Is there a gap in a qutrit chain with the move 11 ↔ 20?

Each site of an infinite chain has the states |0⟩, |1⟩, |2⟩, and H = Σhᵢ, where hᵢ acts on 2 consecutive sites as 3P₁ + P₂, with orthogonal projectors on
P₁: 2|11⟩ − |20⟩
P₂: the span of |01⟩, |21⟩
Bound Δ, the infimum of the positive spectrum over all finite defects and domain walls between zero-energy states.

All bounds are rounded outwards (lower ones down, upper ones up). The percentage width comes from the printed bounds.

The moves conserve the count N(1) + 2N(2). Up to period 3, the repeating patterns on which no term acts are 0 and 2.

Upper bounds. H maps a finite defect in such patterns only to other shapes and positions of it, and any positive level among these is at least Δ. A search of thousands of defects for low levels gave these examples:
- …000 102 000… and …000 1011 000… form a closed class, which stays in place. On it 5H = [[8,−6], [−6,22]]. Here the lowest level is (15 − √85)/5 ≤ 1.157.
- …000 1 000… cannot move. On it H = 1.
- …222 000… and …222 11 000… form a closed class, which stays in place. On it 5H = [[3,−6], [−6,17]]. Here the lowest level is (10 − √85)/5 ≤ 0.156092.

On 3 sites, h₁+h₂ splits the strings on which it acts into connected classes:
001 (and 8 more with this spectrum): 1
011 020 (and 1 more with this spectrum): [[17,−6], [−6,3]]/5, characteristic polynomial 5x² − 20x + 3, eigenvalues (10 − √85)/5, (10 + √85)/5
110 200 (and 1 more with this spectrum): [[12,−6], [−6,3]]/5, eigenvalues 0, 3
111 120 201: [[24,−6,−6], [−6,3,0], [−6,0,8]]/5, characteristic polynomial 25x³ − 175x² + 216x − 36, eigenvalues 0.197, 1.33, 5.47

A short certificate, checked exactly, is M = 0.069{h₁,h₂} + 0.207{h₂,h₃} + 0.724{h₃,h₄} + 0.65{h₁,h₃} + 0.35{h₂,h₄} + {h₁,h₄} + ΣᵢΣ_P aᵢ(P) g(P) Pᵢ ≥ 0, where h = Σg(P) P:
projector | g | a₁, a₂, a₃, a₄ | g − Σa
P₁ | 3 | 0.09, 0.37, 0.603, 1.84 | 0.097
P₂ | 1 | 0.032, 0.184, 0.686, 0.001 | 0.097
The anticommutators have total weight 1 at each distance up to 3, as in H², and farther terms commute and have products ≥ 0. So the translates of M add up to at most H² − 0.097H, and Δ ≥ 0.097.

Lower bounds. Let εₘ be the least nonzero level of m consecutive terms with open ends. Terms more than 1 apart commute, so their products are ≥ 0, and ‖h‖ ≤ 3. Squaring the block and adding its translates, as Knabe did, then gives Δ ≥ (mεₘ − 3)/(m − 1), which no length below makes positive. More flexibly, a semidefinite program makes Σᵢⱼhᵢhⱼ/(m − |i − j|) − γΣhᵢ/m + Y⊗1 − 1⊗Y ≥ 0 on the block, where Y acts on the excited states of m − 1 terms, within each class of strings that they connect. Over all translates Y cancels and only distant products are missing, so H² ≥ γH and Δ ≥ γ.
m | largest matrix | εₘ ≥ | in the class of | unknowns in Y | γ | seconds
2 | 3 | 0.1560 | 011 | 3 | fails (≈ −2.1) | 0.02
3 | 5 | 0.1560 | 0011 | 23 | 0.156091 | 0.2
4 | 8 | 0.1560 | 00011 | – | not run | 0.02
5 | 13 | 0.1560 | 000011 | – | not run | 0.07
6 | 21 | 0.1560 | 0000011 | – | not run | 0.2

What mattered at m = 3. Each version of that inequality is limited by a worst block state (uncertified), whose products at distance 0, 1, … add up to about the best γ, in units of its energy. With Y = 0 it has 46, 54, ≈0% of its energy on successive terms (averaged over degenerate states), whereas Y forces equal shares.
version | % of its energy in the leading parts of h | products by distance | γ
Y = 0 | P₁: 84, P₂: 16 | 2.677, −3.638, ≈0 | none
no products beyond distance 1 | P₂: 77, P₁: 23 | 1.4552, −1.3594 | 0.0957
full | P₂: 77, P₁: 23 | 1.458, −1.302, ≈0 | 0.156091

So 0.156091 ≤ Δ ≤ 0.156092, a width of under 0.001% of the upper bound.